Free energy of the spin-½ Ising ferromagnet in a tilted field on the square lattice at T = 2

The infinite square lattice has a site at each integer (x,y). Bonds join sites that differ by (1,0) or (0,1). Each site has Pauli matrices X, Y, Z, and H is the sum of −ZᵢZⱼ over bonds and −2 Xᵢ − Zᵢ over sites. Bound f = −T ln tr e^(−H/T) per site.

Bounds are rounded outwards (lower ones down, upper ones up). Gaps and their scale Δ come from the printed numbers, and Δ is rounded up.

Cover the lattice with copies of a tile of N sites. The product of their Gibbs states gives Nf ≤ −T ln tr e^(−H_tile/T) + ⟨cut bonds⟩ (Gibbs–Bogoliubov). For a lower bound, put bonds related by H's symmetries in one class, and divide each coupling in the tile by the share of its class that the tiles keep. H is then the mean of that tiling's symmetric images, and as f is concave in H, Nf is at least the scaled tile's free energy.

The tile 1 = (0,0), 2 = (0,1), repeated by (1,0) and (0,2), has these levels.
on ↑↑, ↑↓, ↓↑, ↓↓, [−3, −2, −2, 0; −2, 1, 0, −2; −2, 0, 1, −2; 0, −2, −2, 1] gives −4.806, −0.612, 1, 4.419
With them unrounded, the trace is e^(2.4032) + e^(0.306) + e^(−1/2) + e^(−2.21) ≈ 13.133, and the cut bonds add −0.6666, so f ≤ −2.9084. Scaling 1–2 by 4 makes the trace e^(3.43366) + e^(1.4259) + e^(−2) + e^(−2.86) ≈ 35.344, so f ≥ −3.5652.

The tile 1 = (0,−1), 2 = (0,0), 3 = (0,1), repeated by (1,0) and (0,3), has these levels.
the characteristic polynomial has the factor E⁶ − 63E⁴ + 32E³ + 651E² − 160E − 781, and the levels are −7.444, −3.134, −√5, −1.057, 1.295, √5, 3.669, 6.672
With them unrounded, the trace is e^(3.722) + e^(1.57) + e^(1.12) + e^(0.53) + e^(−0.65) + … ≈ 51.946, and the cut bonds add −1.0774, so f ≤ −2.9926. Scaling 1–2, 2–3 by 3 makes the trace e^(5.1455) + e^(2.576) + e^(1.12) + e^(0.53) + e^(−0.59) + … ≈ 190.5, so f ≥ −3.4998.

The tile 1 = (0,−1), 2 = (1,−1), 3 = (0,0), 4 = (1,0), repeated by (2,0) and (0,2), has these levels.
−10.622, −5.866, −2√5 (×2), −3.363, −2.031, 0 (×3), 0.716, 2.061, 3.509, 2√5 (×2), 6.647, 8.949
With them unrounded, the trace is e^(5.31) + e^(2.93) + 2e^(2.24) + e^(1.68) + e^(1.02) + … ≈ 252.64, and the cut bonds add −1.5862, so f ≤ −3.1625. Scaling 1–2, 1–3, 2–4, 3–4 by 2 makes the trace e^(6.8096) + e^(3.580) + 2e^(2.24) + e^(2.09) + e^(1.43) + … ≈ 977.7, so f ≥ −3.4427.

These are the bounds from the most compact tiles found, with times that leave out that search.
N | bonds kept | f ≥ | f ≤ | time
2 | 1 of 4 | −3.5652 | −2.9084 | <0.01 s
3 | 2 of 6 | −3.4998 | −2.9926 | <0.01 s
4 | 4 of 8 | −3.4427 | −3.1625 | <0.01 s
6 | 7 of 12 | −3.4377 | −3.2416 | 0.02 s
8 | 10 of 16 | −3.4366 | −3.2753 | 0.09 s
9 | 12 of 18 | −3.4378 | −3.3030 | 0.4 s

Now order the sites by y, then x. Give each a shield, a few earlier sites, and let h be its bonds to earlier sites plus its field. By strong subadditivity, f is at least the mean over sites of ⟨h⟩ − T[S(site and shield) − S(shield)]. Each term alone is at least −T ln λmax(R), where R is e^(−h/T) traced over the site.
(0,0) has the earlier neighbours (−1,0), (0,−1), and R has eigenvalues 3.386 (×3), 6.231. Its shield then grows by (1,−1), (2,−1).
So −2 ln(6.231) gives f ≥ −3.66. The Markov entropy decomposition instead minimizes that mean over density matrices that agree wherever their images under H's symmetries overlap, with shields grown to k sites. Its gap to the best tiling's f ≤ −3.3030 is given relative to Δ = 2.03, the most that the best lower bound lets f lie below −T ln 2.
k | unknown averages | f ≥ | gap/Δ | time
2 | 20 | −3.4226 | 5.9% | 0.07 s
3 | 63 | −3.4160 | 5.6% | 0.1 s
4 | 393 | −3.4158 | 5.6% | 2 s

These are some uncertified averages in the density matrices that attain those bounds, with a dash where none of them holds the sites.
average | k = 2 | k = 3 | k = 4
⟨ZZ⟩ on (0,0), (1,0) | 0.802 | 0.811 | 0.811
⟨X⟩ on (0,0) | 0.402 | 0.400 | 0.400
⟨Z⟩ on (0,0) | 0.878 | 0.895 | 0.896
⟨ZZ⟩ on (0,0), (1,−1) | 0.842 | 0.805 | 0.804
⟨ZZ⟩ on (−1,0), (1,−1) | – | 0.825 | 0.803

For comparison, the high-temperature series −T ln 2 − (7/2)T⁻¹ − 2T⁻² − (25/12)T⁻³ is no bound. It is set beside the bounds on f here.
T | k = 3 ≥ | tiles ≤ | series
8 | −6.033 | −5.977 | −6.018
4 | −3.846 | −3.727 | −3.805
2 | −3.416 | −3.303 | −3.897
1 | −3.401 | −3.328 | −8.276
1/2 | −3.402 | −3.330 | −32.013